Four spin-½ fermions in a tilted box with two barriers, in one dimension

Four spin-½ fermions (ħ = m = 1) move in the continuum between hard walls at x = ±4, in the potential v(x) = 4χ[−2, −1] + 0.05x + 2χ[1, 2], where χ is 1 on its interval and 0 elsewhere. They have the softened dipolar repulsion w(r) = 1/(r² + 1)^(3/2). E is the lowest singlet, and E′ the lowest triplet.

Bounds, including those on w, one-particle levels and Onsager's cost, are rounded outwards (lower ones down, upper ones up). Tabulated gaps come from the printed numbers.

The lowest one-particle levels are:
orbital | free wavenumber | energy to first order in v | certified at least
1 | (1/8)π | 0.077 + 1.030 | 0.575
2 | (1/4)π | 0.308 + 1.227 | 0.742
3 | (3/8)π | 0.694 + 0.207 | 0.918
4 | (1/2)π | 1.234 + 0.750 | 2.142
Dropping w gives E ≥ 2 × 0.575 + 2 × 0.742 = 2.634, and w ≥ w(8) ≥ 0.001 for each of six pairs raises that to 2.640.

Onsager: w is positive definite, so the four particles with countercharges 1.1, 0.7, 0.7 and 0.9 at −2.75, −0.25, 0.5 and 2.75 have energy ≥ 0, self-terms included. In place of their repulsion, v gains 1.1w(|x + 2.75|) + 0.7w(|x + 0.25|) + 0.7w(|x − 0.5|) + 0.9w(|x − 2.75|), at a cost of ½(4 + 1.1² + 0.7² + 0.7² + 0.9²)w(0) + 0.49w(0.75) + 0.63w(2.25) + 0.77w(2.5) + 0.63w(3) + 0.77w(3.25) + 0.99w(5.5) ≤ 3.878. The new levels give E ≥ 2 × 1.574 + 2 × 1.679 − 3.878 = 2.628, worse than dropping w.

A preliminary trial state gives E ≤ 3.68. Bazley's inequality w ≥ P[P(w + c)⁻¹P]⁻¹P − c holds for any projection P and shift c > 0. If P keeps the orbital products with energy under the cutoff 3.68 + 6c, all others stay at or above 3.68, and a finite matrix gives the bound. Projected singly, the pairs in the orbitals (1,1,2,2), even or odd under exchange, would trade means for harmonic means:
pair | number | ⟨w⟩ | 1/⟨1/(w + 0.1)⟩ − 0.1
(1,1) even | 1 | 0.555 | 0.323
(1,2) odd | 3 | 0.075 − 0.028 ≈ 0.047 | 0.038
(1,2) even | 1 | 0.075 + 0.028 ≈ 0.103 | 0.049
(2,2) even | 1 | 0.675 | 0.455
First order is about 2.634 + 0.555 + 3 × 0.047 + 0.103 + 0.675 ≈ 4.108. The cutoff 4.28 keeps nine singlets and gives 3.512. The best trial state's main configurations in the first eight orbitals have these uncertified weights.
orbitals | energy | in that matrix's lowest state | in the best trial state
(1,1,2,3) | 2 × 0.575 + 0.742 + 0.918 = 2.810 | 0.9643 | 0.9432
(1,1,2,2) | 2 × 0.575 + 2 × 0.742 = 2.634 | 0.0243 | 0.0401
(1,1,3,3) | 2 × 0.575 + 2 × 0.918 = 2.986 | 0.0053 | 0.0034
(1,1,2,4) | 2 × 0.575 + 0.742 + 2.142 = 4.034 | 0.0031 | 0.0031
(2,3,4,4) | 0.742 + 0.918 + 2 × 2.142 = 5.944 | left out | 0.0024
(1,2,2,3) | 0.575 + 2 × 0.742 + 0.918 = 2.977 | 0.0023 | 0.0013
(2,2,3,3) | 2 × 0.742 + 2 × 0.918 = 3.320 | 0.0002 | 0.0013
all others | – | 0.0005 | 0.0052

Rayleigh–Ritz gives upper bounds, and gaps are relative to w's effect, 1.04.
c | cutoff | states | lower | upper | gap | time
0.1 | 4.28 | 9 | 3.51 | 3.70 | 18% | 30 ms
0.3 | 5.48 | 25 | 3.596 | 3.690 | 9.0% | 30 ms
0.7 | 7.88 | 74 | 3.660 | 3.677 | 1.6% | 40 ms
1.5 | 12.68 | 299 | 3.6715 | 3.6742 | 0.26% | 0.098 s
3 | 21.68 | 1200 | 3.67332 | 3.67379 | 0.045% | 0.89 s
So 3.67332 ≤ E ≤ 3.67379. Even without w, the enclosures of the orbital energies would leave a gap of 0.00034. The trial state has ⟨Σw⟩ ≈ 0.840 and largest natural occupations 1.989, 1.203, 0.800, 0.007.

The same method encloses the other states.
state | bound without w | main orbitals and weight | lower | upper | minus E
lowest triplet | 2.810 | (1,1,2,3), 99% | 3.67650 | 3.67696 | [0.00271, 0.00364]
lowest quintet | 4.377 | (1,2,3,4), over 99% | 4.96230 | 4.96274 | [1.28851, 1.28942]
The ratio of the quintet's excitation energy to the triplet's lies in [353.9, 475.9].

Other repulsions give:
w | E | E′ − E
0.1/(r² + 1)^(3/2) | [2.78183, 2.78221] | [0.11905, 0.11975]
0.25/(r² + 1)^(3/2) | [2.98679, 2.98732] | [0.04619, 0.04711]
0.5/(r² + 1)^(3/2) | [3.24352, 3.24417] | [0.00686, 0.00812]
1.5/(r² + 1)^(3/2) | [4.0854, 4.0870] | [0.0008, 0.0040]